Ground-state bootstrap of coupled anharmonic modes

On the whole of ℝ², with ħ = 1, H = ½(p_x² + p_y²) + V and
  V = 2x² + 0.5x⁴ − y² + 0.25y⁴ + 0.5x²y² + 0.5x³y.
Bound the ground energy E₀ on both sides.

Bounds, including derived ones, are rounded outwards (lower ones down, upper ones up). Widths and growth factors come from the printed numbers.

The ground state is invariant under (x, y) → (−x, −y). The partial derivatives of V are
  V_x = 2x³ + 1.5x²y + xy² + 4x
  V_y = 0.5x³ + x²y + y³ − 2y
Stationarity, ⟨[H, O]⟩ = 0, gives
  O = xp_x: ⟨p_x²⟩ = 2⟨x⁴⟩ + 1.5⟨x³y⟩ + ⟨x²y²⟩ + 4⟨x²⟩
  O = yp_y: ⟨p_y²⟩ = 0.5⟨x³y⟩ + ⟨x²y²⟩ + ⟨y⁴⟩ − 2⟨y²⟩
  O = xp_y − yp_x: 0.5⟨x⁴⟩ − ⟨x³y⟩ − 1.5⟨x²y²⟩ − 6⟨xy⟩ = 0
So E₀ = ⟨ε⟩, with ε = 1.5x⁴ + 1.5x³y + 1.5x²y² + 0.75y⁴ + 4x² − 2y².

Every state has ⟨O†O⟩ ≥ 0, and the ground state also has ⟨O†[H, O]⟩ ≥ 0, as O cannot lower its energy. For O = ∂_x + W, with a polynomial W, these are ⟨P⟩ ≥ 0 and ⟨N⟩ ≥ 0, where
  P = xV_x + W² − W_x, N = ½V_xx − 2WV_x + 0.5|∇W|², and likewise in the other variables.

From below:
  O = ∂_x + 2.4x: P₁ = 2x⁴ + 1.5x³y + x²y² + 9.76x² − 2.4
  O = ∂_y + 0.3y: P₂ = 0.5x³y + x²y² + y⁴ − 1.91y² − 0.3
  ε − 0.5P₁ − 0.5P₂ = 0.5x⁴ + 0.5x³y + 0.5x²y² + 0.25y⁴ − 0.88x² − 1.045y² + 1.35
This equals 0.07 + vᵀGv, where the positive pivots of G's Gaussian elimination show that it is a sum of squares:
  v = (y², xy, x², 1), G = [0.25, 0, 0.14, −0.5225; 0, 0.22, 0.25, 0; 0.14, 0.25, 0.5, −0.44; −0.5225, 0, −0.44, 1.28], pivots ≈ 0.25, 0.22, 0.14, 0.030
Hence E₀ ≥ 0.07.

From above:
  O = ∂_x + 2.6x + 0.1y: N₃ = −10.4x⁴ − 8.2x³y − 5.5x²y² − 0.2xy³ − 17.8x² + 0.7xy + 0.5y² + 5.385
  O = ∂_y + 0.1x + 1.3y: N₄ = −0.1x⁴ − 1.5x³y − 2.6x²y² − 0.2xy³ − 2.6y⁴ + 0.5x² + 0.4xy + 6.7y² − 0.15
  −ε − 0.2N₃ − 0.3N₄ = 0.61x⁴ + 0.59x³y + 0.38x²y² + 0.1xy³ + 0.03y⁴ − 0.59x² − 0.26xy − 0.11y² − 1.032
This equals −1.19 + vᵀGv:
  v = (y², xy, x², 1), G = [0.03, 0.05, 0.1, −0.055; 0.05, 0.18, 0.295, −0.13; 0.1, 0.295, 0.61, −0.295; −0.055, −0.13, −0.295, 0.158], pivots ≈ 0.030, 0.097, 0.11, 0.0072
Hence E₀ ≤ 1.19.

Give weight 1 to x and y and weight 2 to each momentum. Both conditions, for all O up to a total weight, and stationarity, for products of two such O, form a semidefinite program in the moments. Its least and greatest ⟨H⟩ bound E₀, and its duals are checked exactly. The width between the bounds is relative to the zero-point energy, E₀ − min V ≈ 1.89.

constraints | free moments | lower | upper | width | seconds
⟨V⟩ with position moments only | 8 | −1.0001 | none | — | 0.01
weight 2, without ⟨O†[H, O]⟩ ≥ 0 | 7 | 0.23 | none | — | 0.02
weight 2 (8 operators) | 7 | 0.23 | 1.15 | 0.49 | 0.04
weight 3 (16 operators) | 15 | 0.853 | 1.05 | 0.10 | 0.07
weight 4 (30 operators) | 24 | 0.88755 | 0.964 | 0.040 | 0.2
weight 5 (50 operators) | 39 | 0.8880002 | 0.8900 | 0.0011 | 0.5
weight 6 (80 operators) | 55 | 0.88800806 | 0.8880115 | 1.8×10⁻⁶ | 3
weight 7 (120 operators) | 79 | 0.88800826 | 0.88800828 | 1.1×10⁻⁸ | 9

Trial states give E₀ ≤ 0.8975 (Hartree product) and E₀ ≤ 0.88800827 (44 oscillator states a variable). The bootstrap's upper bound passes the first at weight 5.

With constraints left out at weight 5, each bound's distance from the opposite end of the best interval, [0.88800826, 0.88800827], grows by the factor in brackets:

restriction | lower | upper
no product of two momenta | 0.88734 (×83) | 0.963 (×38)
⟨O†O⟩ only without momenta | 0.88781 (×25) | 0.910 (×11)
⟨O†O⟩ only to weight 4 | 0.887939 (×8.6) | 0.907 (×9.5)
no O of weight 5 acts on x | 0.88788 (×16) | 0.8980 (×5.0)
no O of weight 5 acts on y | 0.88756 (×56) | 0.960 (×36)

The same constraints bound other means. The further columns are uncertified.

mean of | certified at weight 5 | a loose optimum at weight 2, without ⟨O†[H, O]⟩ ≥ 0 | Hartree product state
x² | [0.20479, 0.20481] | 0.21 | 0.20
y² | [1.0646, 1.0663] | 1.93 | 1.05
xy | [−0.03742, −0.03734] | −0.029 | 0 within 10⁻⁴
x⁴ | [0.12342, 0.12345] | 0.18 | 0.12
p_x² | [1.23507, 1.23521] | 1.19 | 1.25

The covariance of x and y is in [−0.03742, −0.03734], so they are anticorrelated. The variance of y is at least 1.064, so the dipole sum rule makes its polarizability at least 4 × 1.064² ≥ 4.528. The harmonic approximation min V + ½Σω, with min V ≈ −1 and ω ≈ 2, 2.45, gives 1.225, which is provably too high.